4-state Potts model on the square lattice, with J₁, J₂, J₃ and J₄

The infinite square lattice consists of the integer points (x, y), with metric R² = x² + y². Each site has one of 4 colours s, and H = Σ J δ(sᵢ, sⱼ), counting each pair once, with couplings labelled by symmetry class.

class | R² | example | pairs per site
1 | 1 | (0,0) to (1,0) | 2
2 | 2 | (0,0) to (1,1) | 2
3 | 4 | (0,0) to (2,0) | 2
4 | 5 | (0,0) to (2,1) | 4

Bound the ground-state energy per site, E₀, for (J₁, J₂, J₃, J₄) = (−5, 1, −1, 1), (5, 4, 3, 1), (−6, −1, 4, 3), (4, 1, 1, −1), (3, 3, 2, 2) and (4, 3, 1, 1).

With spatial averages P = ⟨δ(sᵢ, sⱼ)⟩, the energy per site is E = 2J₁P₁ + 2J₂P₂ + 2J₃P₃ + 4J₄P₄. An inequality that holds in every state of a small cluster can be averaged over all the cluster's symmetry images. That makes it a linear constraint on these moments in any configuration, periodic or not. Below, a, b, c, … are the values on a cluster's sites, in order, and brackets give the classes of their pairs. Each step adds a constraint that the last optimum violates, and minimizes E again. The steps were picked from a wider search, with the final certificate known.

For (−5, 1, −1, 1), E = −10P₁ + 2P₂ − 2P₃ + 4P₄. Term by term, E ≥ −12 at the moments (P₁, P₂, P₃, P₄) = (1, 0, 1, 0).
On the right triangle a (0,0), b (1,0), c (0,1) [ab, ac in class 1; bc in 2], weights −1, 1, 1 give ⟨Σ N²⟩ = 3 − 4P₁ + 2P₂ ≥ 1, or L₁ = 1 − 2P₁ + P₂ ≥ 0. Here N is the total weight of the sites of one colour, and 4 integers with a given sum have the least Σ N² when as equal as possible. It was −1 at the last optimum; now linear programming gives E ≥ −10 at (1, 1, 1, 0).
On the right triangle a (0,0), b (2,0), c (0,1) [ac in 1; ab in 3; bc in 4], weights −1, 1, 1 give ⟨Σ N²⟩ = 3 − 2P₁ − 2P₃ + 2P₄ ≥ 1, or L₂ = 1 − P₁ − P₃ + P₄ ≥ 0. It was −1; now E ≥ −8 at (1, 1, 0, 0).
On (0,0), (1,0), (2,0) [ab, bc in 1; ac in 3], weights 1, −1, 1 give ⟨Σ N²⟩ = 3 − 4P₁ + 2P₃ ≥ 1, or L₃ = 1 − 2P₁ + P₃ ≥ 0. It was −1; now E ≥ −20/3 at (2/3, 1/3, 1/3, 0).
On a (−1,−1), b (0,0), c (1,0), d (0,1) [bc, bd in 1; ab, cd in 2; ac, ad in 4], weights 1, −1, 1, 1 give ⟨Σ N²⟩ = 4 − 4P₁ + 4P₄ ≥ 1+1, or L₄ = 1 − 2P₁ + 2P₄ ≥ 0. It was −1/3; now E ≥ −13/2 at (3/4, 1/2, 1/2, 1/4).
The certificate is E + 13/2 = 2L₁ + 3L₂ + L₃ + (1/2)L₄, in which no term is negative. From above, a search of periodic cells suggests colour 1 where y ≡ 0, 1 mod 4; otherwise colour 2 (4-site cell). Per cell 6 of 8, 4 of 8, 4 of 8 and 4 of 16 pairs are alike, which matches the optimum, so E₀ = −13/2.
Relative to the ordering energy (a uniformly random configuration’s energy minus this one’s), −3/2 + 13/2 = 5, the gap went 110%, 70%, 30%, 3.3%, 0, and dropping one constraint reopens it to 30% (L₁), 30% (L₂), 10% (L₃) or 3.3% (L₄). For general couplings the multipliers are 2J₂ on L₁, −J₁ − 2J₂ − 2J₃ − 2J₄ on L₂, −J₁ − 2J₂ − 2J₄ on L₃ and (J₁ + 2J₂ + 2J₃ + 6J₄)/2 on L₄. Varying J₂ alone, the proof holds for 1/2 ≤ J₂ ≤ 3/2. Below 1/2 the structure is beaten by colour 1 everywhere, with moments (1, 1, 1, 1). Above 3/2 it is beaten by colour 1 where y ≡ 0 mod 3; colour 2 for 2; otherwise colour 3 (3-site cell), with moments (1/2, 0, 1/2, 0).

For (5, 4, 3, 1), E = 10P₁ + 8P₂ + 6P₃ + 4P₄. With L₁ to L₄, E ≥ 0 at (0, 0, 0, 0).
On the centred square a (0,−1), b (−1,0), c (0,0), d (1,0), e (0,1) [ac, bc, cd, ce in 1; ab, ad, be, de in 2; ae, bd in 3], unit weights give ⟨Σ N²⟩ = 5 + 8P₁ + 8P₂ + 4P₃ ≥ 4+1+1+1, or L₅ = −1 + 4P₁ + 4P₂ + 2P₃ ≥ 0. It was −1; now E ≥ 2 at (0, 1/4, 0, 0).
On a (0,0), b (2,0), c (0,1), d (2,1), e (1,2) [ac, bd in 1; ce, de in 2; ab, cd in 3; ad, ae, bc, be in 4], unit weights give ⟨Σ N²⟩ = 5 + 4P₁ + 4P₂ + 4P₃ + 8P₄ ≥ 4+1+1+1, or L₆ = −1 + 2P₁ + 2P₂ + 2P₃ + 4P₄ ≥ 0. It was −1/2; now E ≥ 5/2 at (0, 1/4, 0, 1/8).
On a (0,−1), b (0,0), c (1,0), d (2,0), e (0,1) [ab, bc, be, cd in 1; ac, ce in 2; ae, bd in 3; ad, de in 4], unit weights give ⟨Σ N²⟩ = 5 + 8P₁ + 4P₂ + 4P₃ + 4P₄ ≥ 4+1+1+1, or L₇ = −1 + 4P₁ + 2P₂ + 2P₃ + 2P₄ ≥ 0. It was −1/4; now E ≥ 11/4 at (1/8, 1/8, 0, 1/8).
On a (0,−1), b (−1,0), c (0,0), d (1,0), e (0,1), f (1,1) [ac, bc, cd, ce, df, ef in 1; ab, ad, be, cf, de in 2; ae, bd in 3; af, bf in 4], unit weights give ⟨Σ N²⟩ = 6 + 12P₁ + 10P₂ + 4P₃ + 4P₄ ≥ 4+4+1+1, or L₈ = −2 + 6P₁ + 5P₂ + 2P₃ + 2P₄ ≥ 0. It was −3/8; now E ≥ 23/7 at (1/14, 2/7, 0, 1/14).
On a (0,0), b (1,0), c (2,0), d (0,1), e (2,1), f (1,2) [ab, ad, bc, ce in 1; bd, be, df, ef in 2; ac, bf, de in 3; ae, af, cd, cf in 4], unit weights give ⟨Σ N²⟩ = 6 + 8P₁ + 8P₂ + 6P₃ + 8P₄ ≥ 4+4+1+1, or L₉ = −2 + 4P₁ + 4P₂ + 3P₃ + 4P₄ ≥ 0. It was −2/7; now E ≥ 10/3 at (0, 1/3, 0, 1/6).
On a (0,0), b (1,0), c (2,0), d (0,1), e (1,1), f (2,1) [ab, ad, bc, be, cf, de, ef in 1; ae, bd, bf, ce in 2; ac, df in 3; af, cd in 4], unit weights give ⟨Σ N²⟩ = 6 + 14P₁ + 8P₂ + 4P₃ + 4P₄ ≥ 4+4+1+1, or L₁₀ = −2 + 7P₁ + 4P₂ + 2P₃ + 2P₄ ≥ 0. It was −1/3; now E ≥ 24/7 at (1/7, 1/7, 0, 3/14).
On a (0,0), b (1,0), c (2,0), d (0,1), e (1,1), f (2,1), g (1,2) [ab, ad, bc, be, cf, de, ef, eg in 1; ae, bd, bf, ce, dg, fg in 2; ac, bg, df in 3; af, ag, cd, cg in 4], unit weights give ⟨Σ N²⟩ = 7 + 16P₁ + 12P₂ + 6P₃ + 8P₄ ≥ 4+4+4+1, or L₁₁ = −3 + 8P₁ + 6P₂ + 3P₃ + 4P₄ ≥ 0. It was −1/7; now E ≥ 7/2 at (1/8, 1/8, 0, 5/16).
The certificate is E − 7/2 = (1/2)L₅ + L₁₁ + 2P₃. Take colour 1 at (0,0), (1,2); colour 2 at (1,0), (1,3); colour 3 at (1,1), (0,3); otherwise colour 4, with periods (2,2), (2,−2) (8-site 2√2×2√2 cell). Per cell 4 of 16, 0 of 16, 0 of 16 and 8 of 32 pairs are alike, and the moments are (1/4, 0, 0, 1/4), so E₀ = 7/2.
Relative to the ordering energy, 7 − 7/2 = 7/2, the gap went 100%, 43%, 29%, 21%, 6.1%, 4.8%, 2.0%, 0, and dropping one constraint reopens it to 2.0% (L₁₁). Dropping just L₅ costs nothing. The simpler choice of colour 1 where x − y ≡ 0 mod 4; colour 2 for 2; colour 3 for 3; otherwise colour 4 (4-site cell) has moments (0, 1/2, 0, 0), so the certificate's nonzero term is L₅ = 1, and it lies (1/2)·1 = 1/2 above the lower bound.

For (−6, −1, 4, 3), E = −12P₁ − 2P₂ + 8P₃ + 12P₄. With L₁ to L₁₁, E ≥ −8 at (1/2, 1, 0, 0).
On (0,0), (2,0), (1,1) [ac, bc in 2; ab in 3], weights 1, 1, −1 give ⟨Σ N²⟩ = 3 − 4P₂ + 2P₃ ≥ 1, or L₁₂ = 1 − 2P₂ + P₃ ≥ 0. It was −1; now E ≥ −7 at (1/2, 1/2, 0, 0).
On a (0,−1), b (1,0), c (2,0), d (0,1) [bc in 1; ab, bd in 2; ad in 3; ac, cd in 4], weights 1, −1, 1, 1 give ⟨Σ N²⟩ = 4 − 2P₁ − 4P₂ + 2P₃ + 4P₄ ≥ 1+1, or L₁₃ = 1 − P₁ − 2P₂ + P₃ + 2P₄ ≥ 0. It was −1/2; now E ≥ −13/2 at (1/2, 1/4, 0, 0).
The certificate is E + 13/2 = (11/2)L₃ + L₁₃ + (3/2)P₃ + 10P₄. Take colour 1 at (0,0), (3,0), (0,3), (3,3); colour 2 at (1,2), (2,2), (1,3), (2,3); colour 3 at (0,1), (3,1), (0,2), (3,2); otherwise colour 4, with periods (4,0), (0,4) (16-site 4×4 cell). Per cell 16 of 32, 8 of 32, 0 of 32 and 0 of 64 pairs are alike, which matches the optimum, so E₀ = −13/2.
Relative to the ordering energy, 3/2 + 13/2 = 8, the gap went 19%, 6.3%, 0, and dropping one constraint reopens it to 2.1% (L₃) or 6.3% (L₁₃). As P₁ = 1/2 − (1/2)L₃ + (1/2)P₃, any configuration within ε of E₀ has 1/2 − (1/11)ε ≤ P₁ ≤ 1/2 + (1/3)ε.

For (4, 1, 1, −1), E = 8P₁ + 2P₂ + 2P₃ − 4P₄. With L₁ to L₁₃, E ≥ −7/2 at (0, 1/4, 0, 1).
On (0,0), (2,0), (1,2) [ab in 3; ac, bc in 4], weights 1, 1, −1 give ⟨Σ N²⟩ = 3 + 2P₃ − 4P₄ ≥ 1, or L₁₄ = 1 + P₃ − 2P₄ ≥ 0. It was −1; now E ≥ −2 at (0, 0, 1/2, 3/4).
On the sites of L₄, weights −1, 1, 1, 1 give ⟨Σ N²⟩ = 4 + 4P₁ − 4P₄ ≥ 1+1, or L₁₅ = 1 + 2P₁ − 2P₄ ≥ 0. It was −1/2; now E ≥ −3/2 at (0, 1/4, 0, 1/2).
The certificate is E + 3/2 = (1/2)L₅ + L₁₄ + L₁₅ + 4P₁. Take colour 1 where 2x − y ≡ 0, 3 mod 8; colour 2 for 1, 6; colour 3 for 2, 5; otherwise colour 4 (8-site cell). Per cell 0 of 16, 4 of 16, 0 of 16 and 16 of 32 pairs are alike, which matches the optimum, so E₀ = −3/2.
Relative to the ordering energy, 2 + 3/2 = 7/2, the gap went 57%, 14%, 0, and dropping one constraint reopens it to 14% (L₁₅). Dropping just L₅ or L₁₄ costs nothing. For general couplings the multipliers are J₂/2 on L₅, 2J₃ − J₂ on L₁₄, J₂ − 2J₃ − 2J₄ on L₁₅ and 2J₁ − 4J₂ + 4J₃ + 4J₄ on P₁. Varying J₂ alone, the proof holds for 0 ≤ J₂ ≤ 2. Below 0 the structure is beaten by colour 1 where x − y ≡ 0 mod 3; colour 2 for 2; otherwise colour 3 (3-site cell), with moments (0, 1/2, 0, 1/2). Above 2 it is beaten by colour 1 where 2x + y ≡ 0 mod 4; colour 2 for 3; colour 3 for 1; otherwise colour 4 (4-site cell), with moments (0, 0, 1/2, 1/2).

For (3, 3, 2, 2), E = 6P₁ + 6P₂ + 4P₃ + 8P₄. With L₁ to L₁₅, E ≥ 17/6 at (1/4, 0, 1/3, 0).
On a (1,−1), b (0,0), c (1,0), d (2,0), e (0,1), f (2,1) [ac, bc, be, cd, df in 1; ab, ad, ce, cf in 2; bd, ef in 3; ae, af, bf, de in 4], unit weights give ⟨Σ N²⟩ = 6 + 10P₁ + 8P₂ + 4P₃ + 8P₄ ≥ 4+4+1+1, or L₁₆ = −2 + 5P₁ + 4P₂ + 2P₃ + 4P₄ ≥ 0. It was −1/12; now E ≥ 20/7 at (2/7, 0, 2/7, 0).
On a (0,0), b (1,0), c (2,0), d (0,1), e (1,1), f (2,1), g (0,2), k (1,2), l (2,2), with [ab] for δ(a, b), add these lines, whose means follow the arrows:
  [ab] + [ad] + [bc] + [be] + [cf] + [de] + [dg] + [ef] + [ek] + [fl] + [gk] + [kl] → 12P₁
  2([bd] + [bf] + [dk] + [fk]) + [ae] + [ce] + [eg] + [el] → 12P₂
  2([bk] + [df]) + [ac] + [ag] + [cl] + [gl] → 8P₃
  2([af] + [ak] + [bg] + [bl] + [cd] + [ck] + [dl] + [fg]) → 16P₄
Over 4⁹ states the least sum is 6, so L₁₇ = −3 + 6P₁ + 6P₂ + 4P₃ + 8P₄ ≥ 0. It was −1/7; now E ≥ 3 at (0, 1/2, 0, 0).
The certificate is E − 3 = L₁₇. Take colour 1 where x − y ≡ 0 mod 4; colour 2 for 2; colour 3 for 3; otherwise colour 4 (4-site cell). Per cell 0 of 8, 4 of 8, 0 of 8 and 0 of 16 pairs are alike, which matches the optimum, so E₀ = 3.
Relative to the ordering energy, 6 − 3 = 3, the gap went 5.6%, 4.8%, 0, and dropping one constraint reopens it to 4.8% (L₁₇). The simpler choice of colour 1 where y ≡ 0 mod 3; colour 2 for 2; otherwise colour 3 (3-site cell) has moments (1/2, 0, 1/2, 0), so the certificate's nonzero term is L₁₇ = 2, and it lies 2 above the lower bound.

For (4, 3, 1, 1), E = 8P₁ + 6P₂ + 2P₃ + 4P₄. With L₁ to L₁₇, E ≥ 2 at (0, 0, 1, 0).
The certificate is E − 2 = (2/3)L₁₁ + (8/3)P₁ + 2P₂ + (4/3)P₄. Take colour 1 at (0,0); colour 2 at (0,1); colour 3 at (1,1); otherwise colour 4, with periods (2,0), (0,2) (4-site 2×2 cell). Per cell 0 of 8, 0 of 8, 8 of 8 and 0 of 16 pairs are alike, which matches the optimum, so E₀ = 2.
As P₃ = 1 + (1/3)L₁₁ − (8/3)P₁ − 2P₂ − (4/3)P₄, and P₃ ≤ 1 always, any configuration within ε of E₀ has 1 − ε ≤ P₃ ≤ 1.

The searches whose results were kept took 0.4 s.